The equation of state of the two-orbital Kanamori model on the dimerized chain

Spin-½ electrons move on an infinite one-dimensional lattice with sites A and B in each cell. Each site i also has a second orbital, labelled i′. Each cell's bonds, with the far end's cell offset in brackets, are of two types:
  α (strong): A–B, with t = 1, t′ = 1
  β (weak): B–A(1), with t = 0.3, t′ = 0.3
Each site has two bonds.

  H = Σ_bonds [−t T_ij − t′ T_i′j′] + Σ_sites [U d_i + U₂ d_i′ + U′ n_i n_i′ − J_H(2 S_i·S_i′ + (1/2) n_i n_i′ − P_ii′)],

with T_ij = Σ_σ (c†_iσ c_jσ + h.c.), n_i = n_i↑ + n_i↓, d_i = n_i↑ n_i↓, S_i the spin at i and P_ij = c†_i↑ c†_i↓ c_j↓ c_j↑ + h.c. Here U = 6, U₂ = 6, U′ = 4.8 and J_H = 0.6. Let e(n) be the ground-state energy per site at n electrons per site. What do bounds on it prove about the chemical potential, the charge gap at n = 5/2 and phase separation?

Bounds are rounded outwards (lower ones down, upper ones up), and the lines' intercepts down; a tiny safety margin can shift even round values. Percentages come from the printed numbers.

Lower bounds come from Anderson's argument. In a symmetry-averaged state equivalent terms have equal means, so one cell of H − μ Σ (n_i + n_i′) has the same mean as any cluster operator h with the same total coefficient for each type of term. That mean is at least the lowest level of h over all particle numbers, or the sum of these if several clusters share h. All sites are equivalent. The coefficients are optimized on the sites A0 B0 (I) and B0 A1 (II), and then on A0 B0 A1 B1, there with T_ij and S_i·S_j allowed on further pairs, in 5 s a point. Sites are named by position, so B1 is site B of cell 1. Upper bounds are from matrix-product states of bond dimension up to 56. The gap between the two is given relative to the energy that the upper bound gains over uncorrelated sites, filled at random so as to minimize just the on-site terms.

At n = 5/2, with sites numbered from 1 as listed, the coefficients on two sites, at μ = 10.58, round to
  h on I = −T_12 − T_1′2′ + 0.92(P_11′ + P_22′)/2 − 1.85(S_1·S_1′ + S_2·S_2′)/2 + 9.23(d_1 + d_2)/2 + 9.23(d_1′ + d_2′)/2 + 6.92(n_1 n_1′ + n_2 n_2′)/2 − 15.68(n_1 + n_2)/2 − 15.68(n_1′ + n_2′)/2.
  h on II = −0.3 T_12 − 0.3 T_1′2′ + 0.28(P_11′ + P_22′)/2 − 0.55(S_1·S_1′ + S_2·S_2′)/2 + 2.77(d_1 + d_2)/2 + 2.77(d_1′ + d_2′)/2 + 2.08(n_1 n_1′ + n_2 n_2′)/2 − 5.48(n_1 + n_2)/2 − 5.48(n_1′ + n_2′)/2.
With 0, 1, 2, … electrons the lowest levels are about 0.00, −8.84, −16.64, −22.10, −26.229, −26.242, −24.93, −21.28, −16.58 on I; 0.00, −3.04, −5.77, −7.79, −9.42, −9.806, −9.796, −9.09, −8.06 on II. The proved minima give e ≥ [−26.2423 − 9.8064 + 10.58 × 5]/2 ≥ 8.4256.

The table's other lower bounds, including all those on 4 sites, come from separate certificates that are not shown. Unless stated otherwise, what follows uses the better lower bound in each row. Each certificate holds at every density, as a line of slope μ below e(n).
n | lower bound, 2 sites | lower bound, 4 sites | upper bound | uncorrelated sites | gap | the better bound's line
1/4 | −0.3251 | −0.3251 | −0.3052 | 0 | 6.5% | −0.0001 − 1.3n
1/2 | −0.6501 | −0.5558 | −0.5304 | 0 | 4.8% | −0.4743 − 0.163n
1 | −0.6211 | −0.4410 | −0.4220 | 0 | 4.5% | −2.745 + 2.304n
3/2 | 0.9256 | 1.2030 | 1.2438 | 2.1000 | 4.8% | −4.5015 + 3.803n
2 | 3.3375 | 3.6716 | 3.6783 | 4.2000 | 1.3% | −11.3284 + 7.5n
5/2 | 8.4256 | 8.7030 | 8.7426 | 9.6000 | 4.6% | −19.3545 + 11.223n
3 | 14.3789 | 14.5590 | 14.5781 | 15.0000 | 4.5% | −23.988 + 12.849n
13/4 | 18.1144 | 18.1797 | 18.2274 | 18.7500 | 9.1% | −29.2996 + 14.609n
7/2 | 21.8499 | 21.9442 | 21.9696 | 22.5000 | 4.8% | −32.2463 + 15.483n
Exactly, e(0) = 0 and e(4) = 30.

Since e is convex, its slopes on either side of n lie between those of any chords to a lower and a higher density. The best chords give:
  n = 1/4: μ ≥ (−0.3251 − 0)/0.25 ≥ −1.31 and μ ≤ (−0.5304 + 0.3251)/0.25 ≤ −0.82
  n = 1/2: μ ≥ (−0.5558 + 0.3052)/0.25 ≥ −1.01 and μ ≤ (−0.4220 + 0.5558)/0.5 ≤ 0.27
  n = 1: μ ≥ (−0.4410 + 0.5304)/0.5 ≥ 0.17 and μ ≤ (1.2438 + 0.4410)/0.5 ≤ 3.37
  n = 3/2: μ ≥ (1.2030 + 0.4220)/0.5 ≥ 3.25 and μ ≤ (3.6783 − 1.2030)/0.5 ≤ 4.96
  n = 2: μ ≥ (3.6716 − 1.2438)/0.5 ≥ 4.85 and μ ≤ (8.7426 − 3.6716)/0.5 ≤ 10.15
  n = 5/2: μ ≥ (8.7030 − 3.6783)/0.5 ≥ 10.04 and μ ≤ (14.5781 − 8.7030)/0.5 ≤ 11.76
  n = 3: μ ≥ (14.5590 − 8.7426)/0.5 ≥ 11.63 and μ ≤ (18.2274 − 14.5590)/0.25 ≤ 14.68
  n = 13/4: μ ≥ (18.1797 − 14.5781)/0.25 ≥ 14.40 and μ ≤ (21.9696 − 18.1797)/0.25 ≤ 15.16
  n = 7/2: μ ≥ (21.9442 − 18.2274)/0.25 ≥ 14.86 and μ ≤ (30 − 21.9442)/0.5 ≤ 16.12
The charge gap at n = 5/2, the jump of the slope, is at most 11.76 − 10.04 = 1.72. Chords cannot show that it is positive.

If two densities coexist, e is linear between them. That rules out these pairs, and any that enclose them:
  0 and 1/2: mixed with weights 1/2 and 1/2, they have energy at least −0.2779, but e(1/4) ≤ −0.3052;
  1/4 and 1: mixed with weights 2/3 and 1/3, they have energy at least −0.3638, but e(1/2) ≤ −0.5304;
  1/2 and 3/2: mixed with weights 1/2 and 1/2, they have energy at least 0.3236, but e(1) ≤ −0.4220;
  1 and 2: mixed with weights 1/2 and 1/2, they have energy at least 1.6153, but e(3/2) ≤ 1.2438;
  3/2 and 5/2: mixed with weights 1/2 and 1/2, they have energy at least 4.9530, but e(2) ≤ 3.6783;
  2 and 3: mixed with weights 1/2 and 1/2, they have energy at least 9.1153, but e(5/2) ≤ 8.7426;
  5/2 and 13/4: mixed with weights 1/3 and 2/3, they have energy at least 15.0208, but e(3) ≤ 14.5781;
  3 and 7/2: mixed with weights 1/2 and 1/2, they have energy at least 18.2516, but e(13/4) ≤ 18.2274;
  13/4 and 4: mixed with weights 2/3 and 1/3, they have energy at least 22.1198, but e(7/2) ≤ 21.9696.

At a given μ the density minimizes e − μn. A line a + sn and a trial value Φ of e − μn then require a + (s − μ)n ≤ Φ.
  At μ = 2 the state with n = 1 reaches −2.4220, so n ≥ (−2.4220 + 0.4743)/(−0.163 − 2) ≥ 0.90 and n ≤ (−2.4220 + 2.7450)/(2.304 − 2) ≤ 1.07.
  At μ = 5.5 the state with n = 2 reaches −7.3217, so n ≥ (−7.3217 + 4.5015)/(3.803 − 5.5) ≥ 1.66 and n ≤ (−7.3217 + 11.3284)/(7.5 − 5.5) ≤ 2.01.
  At μ = 9 the state with n = 2 reaches −14.3217, so n ≥ (−14.3217 + 11.3284)/(7.5 − 9) ≥ 1.99 and n ≤ (−14.3217 + 19.3545)/(11.223 − 9) ≤ 2.27.
  At μ = 12 the state with n = 3 reaches −21.4219, so n ≥ (−21.4219 + 19.3545)/(11.223 − 12) ≥ 2.66 and n ≤ (−21.4219 + 29.2996)/(14.609 − 12) ≤ 3.02.